Two charged anyons with statistics parameter 1/2 in a trap, between two solvable couplings

Two anyons in a plane gain the phase exp(iπα), α = 1/2, on exchange, and their wavefunction vanishes at contact. They have H = ½(p₁² + p₂² + r₁² + r₂²) + V in oscillator units, with V = 6/r at distance r. E is the lowest level with relative angular momentum −2 + α and an unexcited centre of mass.

Bounds are rounded outwards (lower ones down, upper ones up), and λ's fraction of the way between the solvable couplings is rounded down. Relative errors come from the printed numbers.

Write the state as f(r) times the free r^(3/2) exp(−r²/4). On f, H = 7/2 + K + V, and means ⟨…⟩ have the weight r⁴ exp(−r²/2). Here Krᵏ = k rᵏ − k(k + 3) rᵏ⁻². With V = λ/r and ε = E − 7/2, f = Σcₖrᵏ needs k(k + 3)cₖ = λcₖ₋₁ + (k − 2 − ε)cₖ₋₂, with c₀ = 1.

To end at degree 2 the series needs ε = 2, and then c₁ = (1/4)λ, c₂ = −1/5 + (1/40)λ² and c₃ = −(1/40)λ + (1/720)λ³. The largest zero of c₃, λ² = 18, λ ≈ 4.24264, gives the nodeless ground state f ≈ 1 + 1.061r + 0.2500r².

To end at degree 3 the series needs ε = 3, and then c₁ = (1/4)λ, c₂ = −3/10 + (1/40)λ², c₃ = −(2/45)λ + (1/720)λ³ and c₄ = 3/280 − (5/2016)λ² + (1/20160)λ⁴. The largest zero of c₄, λ² = 25 + √409, λ ≈ 6.72486, gives likewise f ≈ 1 + 1.681r + 0.8306r² + 0.1235r³.

ε(λ) is concave, being a minimum of linear functions, and λ = 6 lies at least 0.70797 of the way from 4.24264 to 6.72486, so ε ≥ 2 + 0.70797 ≥ 2.7079. The two exact states, used as trial states, give the tangents 2 + 1.75736 × 0.42309 ≤ 2.7436 and 3 − 0.72486 × 0.38471 ≤ 2.7212, whose slopes are their means of 1/r. The chord can be rescaled. Give the first problem 0.3 of the relative kinetic energy and 0.264 of the trap, and the second the rest. They use 4.24264(0.3³ × 0.264)^¼ + 6.72486(0.7³ × 0.736)^¼ ≈ 5.9996 of λ, so ε ≥ (9/2)√(0.3 × 0.264) + (11/2)√(0.7 × 0.736) − 5/2 ≥ 2.7141.

At λ = 6 itself, take ε = 2.675, the best from a scan, and stop at degree 3, working with exact coefficients and rounding only for display:
f ≈ 1 + 1.5r + 0.6325r² + 0.07125r³
(K + V − 2.675)f ≈ 0.0005625r² + 0.02316r³.
Both are positive, so Barta gives ε ≥ 2.675.
With 3.286 and degree 2:
f ≈ 1 + 1.5r + 0.5714r²
(K + V − 3.286)f ≈ −0.0006000r − 0.7348r².
Their signs differ everywhere, so the mean energy is lower and ε ≤ 3.286.

⟨Krᵏ⟩ = 0 and ⟨r⟩ = μ = (8/3)√(2/π) ≈ 2.127692 give ⟨r²⟩ = 5, ⟨r³⟩ = 6μ, ⟨r⁴⟩ = 35, ⟨r⁵⟩ = 48μ and ⟨r⁶⟩ = 315. So Barta's unrounded f has ⟨f²⟩ ≈ 83.288, mean 2.675 + 0.0427068 and variance 0.0002362. The series ends at degree 4 with one change of sign at λ ≈ 4.575, where the second level is therefore at least 4, and it rises with λ, so Temple subtracts 0.0002362/(4 − 2.7177068).

Against the estimate ε ≈ 2.71757981 from 14 powers:
method | ε | relative error
chord | ≥ 2.7079 | 0.36%
rescaled chord | ≥ 2.7141 | 0.13%
series of degree 3 | ≥ 2.675 | 1.6%
Temple | ≥ 2.717522 | 0.0021%
better tangent | ≤ 2.7212 | 0.13%
series of degree 2 | ≤ 3.286 | 21%
mean of Barta's f | ≤ 2.71771 | 0.0048%
Hence 6.217522 ≤ E ≤ 6.21771.